An electron and a repulsive charge in a disc with a harmonic potential: local-energy bounds

In effective atomic units, H = −½∇² + 1/r + 0.125r² acts in the 2D continuum region r < 1.5, with ψ = 0 at r = 1.5. States go as e^(imφ). Bound E, the second level with m = 0, from both sides. Levels are counted within that sector.

Bounds, including intermediate ones, are rounded outwards (lower ones down, upper ones up). Gaps and shortfalls come from the printed numbers.

Since 1/r + 0.125r² ≥ 91/96, and the second level without it is at least 6.771, E ≥ 7.718.

Put r = 1.5x and write the radial function as f(x). On 0 < x < 1,
  Hf = [−64x f″ − 64f′ + (192 + 81x³)f]/(288x).
The boundary condition is f(1) = 0. Any such f with one simple node and a bounded local energy e = Hf/f is the second eigenfunction of H − e, with eigenvalue 0, so E lies between the extremes of e. The node is put at x = 1/2. For e to stay finite, f needs f′(0) = 3f(0) (the cusp), f″(1) = −f′(1) and f″(1/2) = −2f′(1/2).

The simplest choice is f = 21 + 63x − 277x² − 63x³ + 532x⁴ − 276x⁵ = (1 − x)(1 − 2x)(21 + 126x + 59x² − 138x³). Then e = (83008 + 232128x − 24795x² + 10206x³ + 4779x⁴ − 11178x⁵)/(6048 + 36288x + 16992x² − 39744x³), which is least near x = 0.47 and greatest at x = 1, so 8.25 ≤ E ≤ 15.02.

Degree 7 allows:
  f = (1 − x)(1 − 2x)(3 + 18x + 25x² − 33x³ − 21x⁴ + 18x⁵) = 3 + 9x − 23x² − 72x³ + 128x⁴ + 15x⁵ − 96x⁶ + 36x⁷,
  f′ = 9 − 46x − 216x² + 512x³ + 75x⁴ − 576x⁵ + 252x⁶,
  f″ = −46 − 432x + 1536x² + 300x³ − 2880x⁴ + 1512x⁵,
  288x·Hf = 7616x + 37056x² − 144653x³ + 1305x⁴ + 222201x⁵ − 137160x⁶ + 17280x⁷ + 1215x⁸ − 7776x⁹ + 2916x¹⁰,
  e = (7616 + 59904x + 19827x² − 59022x³ + 5481x⁴ − 2673x⁵ − 1701x⁶ + 1458x⁷)/(864 + 5184x + 7200x² − 9504x³ − 6048x⁴ + 5184x⁵).
Expand both polynomials in x^j(1 − x)^(7 − j):
j | numerator | denominator | ratio
0 | 7616 | 864 | 8.81
1 | 113216 | 11232 | 10.08
2 | 539187 | 56448 | 9.55
3 | 1205233 | 134496 | 8.96
4 | 1432303 | 161856 | 8.85
5 | 916404 | 97920 | 9.36
6 | 285179 | 27360 | 10.42
7 | 30890 | 2880 | 10.73
The denominators are positive, so f has no other zero and e is a weighted mean of the ratios. Rows 0 and 7 prove 8.81 ≤ E ≤ 10.73.

The next level in the sector is Δ ≈ 10.3 higher. Polynomials that share a numerical solution's node, near x = 0.4946, are fitted to flatten e about its energy. Checked exactly, they give:
degree | lower | upper | gap/Δ | seconds
7 | 9.26 | 9.76 | 0.049 | 0.01
9 | 9.533 | 9.563 | 0.0029 | 0.02
11 | 9.54794 | 9.54876 | 8.0e-5 | 0.03
13 | 9.548364 | 9.548381 | 1.7e-6 | 0.04
16 | 9.548372448 | 9.548372478 | 2.9e-9 | 0.06

At E ≈ 9.548 the eigenfunction's series begins 1 + 3x − 8.49x² − 17.2x³ + 19.7x⁴ + 32.0x⁵, and f/3 begins 1 + 3x − 7.67x² − 24x³ + 42.7x⁴ + 5x⁵. The printed f of degree 7 has ⟨r⟩ ≈ 0.7141, against 0.7161 for the eigenfunction (both uncertified). Its bounds are 0.19 Δ apart, while its mean energy is only 1.5e-4 Δ above E (from unrounded values). With the node held at 1/2, the fit of degree 16 gives only 9.32 ≤ E ≤ 9.81, a gap of 0.048 Δ. The comparison bound falls short of the best upper bound by 0.18 Δ (potential's minimum).

Local-energy bounds on the same level with ∂ψ/∂r = −σψ at r = 1.5:
σ | lower | upper
0 | 5.746 | 5.747
0.7 | 6.178 | 6.179
7 | 8.242 | 8.243
∞ (ψ = 0) | 9.548 | 9.549